Frustrating spins 1/2 on a 12-site fragment of the face-centred cubic lattice

All 12 sites have spin s = 1/2. H = Σ J Sᵢ·Sⱼ over 24 bonds:
J = 1 on 1–2, 1–3, 1–5, 1–6, 2–4, 3–4, 4–6, 4–7, 6–9, 6–10, 8–9, 8–10, 8–12, 9–11, 10–11, 11–12
J = x on 2–6, 3–6, 5–8, 6–8, 6–11, 7–11, 9–12, 10–12
As x rises from 0, bound the first point x* at which the ground state's total spin changes.

Bounds are rounded outwards (lower ones down, upper ones up), and the intercepts and slopes of the states' lines are rounded up. Percentages come from the printed bounds.

Write H = A + xB. For x ≤ 0, Lieb–Mattis applies to the sublattices {1,4,9,10,12} and {2,3,5,6,7,8,11}, of spins 5×1/2 = 5/2 and 7×1/2 = 7/2, so S = 1. Let E be the lowest energy with S = 1, and F that of the other 6 sectors. Certified diagonalization (<0.1 s) gives, at x = 0:
S | multiplets | energy ≥ | slope ⟨B⟩ ≤
0 | 132 | −5.777 | 1.264
1 | 297 | −6.111 | 1.442
2 | 275 | −5.484 | 1.307
3 | 154 | −3.904 | 1.586
4 | 54 | −1.820 | 1.640
The 2 sectors left out have energy ≥ 0.782.

Split B into solvable pieces, with S(…) summing spins:
  S₆·S(2,3) ≥ −(1/2)×(1 + 1) = −1
  S₈·S(5,6) ≥ −(1/2)×(1 + 1) = −1; likewise S₁₁·S(6,7)
  S₁₂·S(9,10) ≥ −(1/2)×(1 + 1) = −1
So B ≥ −1 − 2×1 − 1 = −4. By Weyl, F ≥ −5.777 − 4x while E's state at x = 0 gives E ≤ −6.11 + 1.442x, so x* ≥ 0.333/5.442 ≥ 0.0611.

E and F are concave, so they lie above their chords and below their states' lines ⟨A⟩ + x⟨B⟩. The spin holds while one of E's lines is under F's chords, and has changed once one of F's lines is under E's chords. A coarse scan first finds the spin changed at x = 1.5, so start there.
x = 1.5: E ≥ −7.07 with line −2.871 − 2.798x, and F ≥ −7.292 (S = 0) with line −2.555 − 3.157x.
  −6.11 + 1.442x minus F's chord is −0.333 at 0 and 3.345 at 1.5, so x* ≥ 1.5×0.333/3.678 ≥ 0.13.
  −2.555 − 3.157x minus E's chord is 3.556 at 0 and −0.2205 at 1.5, so x* ≤ 1.5×3.556/3.7765 ≤ 1.42.
x = 1: E ≥ −5.913 with line −4.222 − 1.69x, and F ≥ −5.818 (S = 0) with line −3.15 − 2.667x.
  −6.11 + 1.442x minus F's chord is −0.333 at 0 and 1.15 at 1, so x* ≥ 1×0.333/1.483 ≥ 0.22.
  −2.555 − 3.157x minus E's chord is 0.201 at 1 and −0.2205 at 1.5, so x* ≤ 1 + 0.5×0.201/0.4215 ≤ 1.24.
x = 0.5: E ≥ −5.589 with line −5.797 + 0.419x, and F ≥ −5.231 (S = 0) with line −5.643 + 0.825x.
  [0, 0.5] is safe: at worst, where two of E's lines meet at 0.313/1.023, −5.668 < −5.443.
  −5.797 + 0.419x minus F's chord is −0.3565 at 0.5 and 0.44 at 1, so x* ≥ 0.5 + 0.5×0.3565/0.7965 ≥ 0.72.
x = 0.9: E ≥ −5.762 with line −4.579 − 1.313x, and F ≥ −5.558 (S = 0) with line −3.289 − 2.52x.
  [0.5, 0.9] is safe: at worst, where two of E's lines meet at 1.218/1.732, −5.502 < −5.398.
  [0.9, 1] is safe: at worst, at 1, −5.912 < −5.818.
  −4.222 − 1.69x minus F's chord is −0.094 at 1 and 0.535 at 1.5, so x* ≥ 1 + 0.5×0.094/0.629 ≥ 1.07.
x = 1.2: E ≥ −6.3099 with line −3.6169 − 2.2441x, and F ≥ −6.377 (S = 0) with line −2.8781 − 2.9156x.
  −4.222 − 1.69x minus F's chord is −0.094 at 1 and 0.127 at 1.2, so x* ≥ 1 + 0.2×0.094/0.221 ≥ 1.085.
  −2.8781 − 2.9156x minus E's chord is 0.1193 at 1 and −0.06692 at 1.2, so x* ≤ 1 + 0.2×0.1193/0.18622 ≤ 1.129.
x = 1.1: E ≥ −6.0973 with line −3.8989 − 1.9985x, and F ≥ −6.091 (S = 0) with line −3.0103 − 2.8004x.
  [1, 1.1] is safe: at worst, at 1.1, −6.097 < −6.091.
  −3.8989 − 1.9985x minus F's chord is −0.00625 at 1.1 and 0.0799 at 1.2, so x* ≥ 1.1 + 0.1×0.00625/0.08615 ≥ 1.1072.
  −3.0103 − 2.8004x minus E's chord is 0.00656 at 1.1 and −0.06088 at 1.2, so x* ≤ 1.1 + 0.1×0.00656/0.06744 ≤ 1.1098.

So 1.1072 ≤ x* ≤ 1.1098. The width is 0.23% of the lower end, and Weyl's bound reached 5.5% of that end. To first order in x, S = 0 would cross at (−5.777 + 6.111)/(1.442 − 1.264) ≈ 1.88. Classical spins start to cant near 0.213. Further diagonalization finds a ground state with S = 0 at x = 1.12, 1.5, 2, 3, 5 and 10.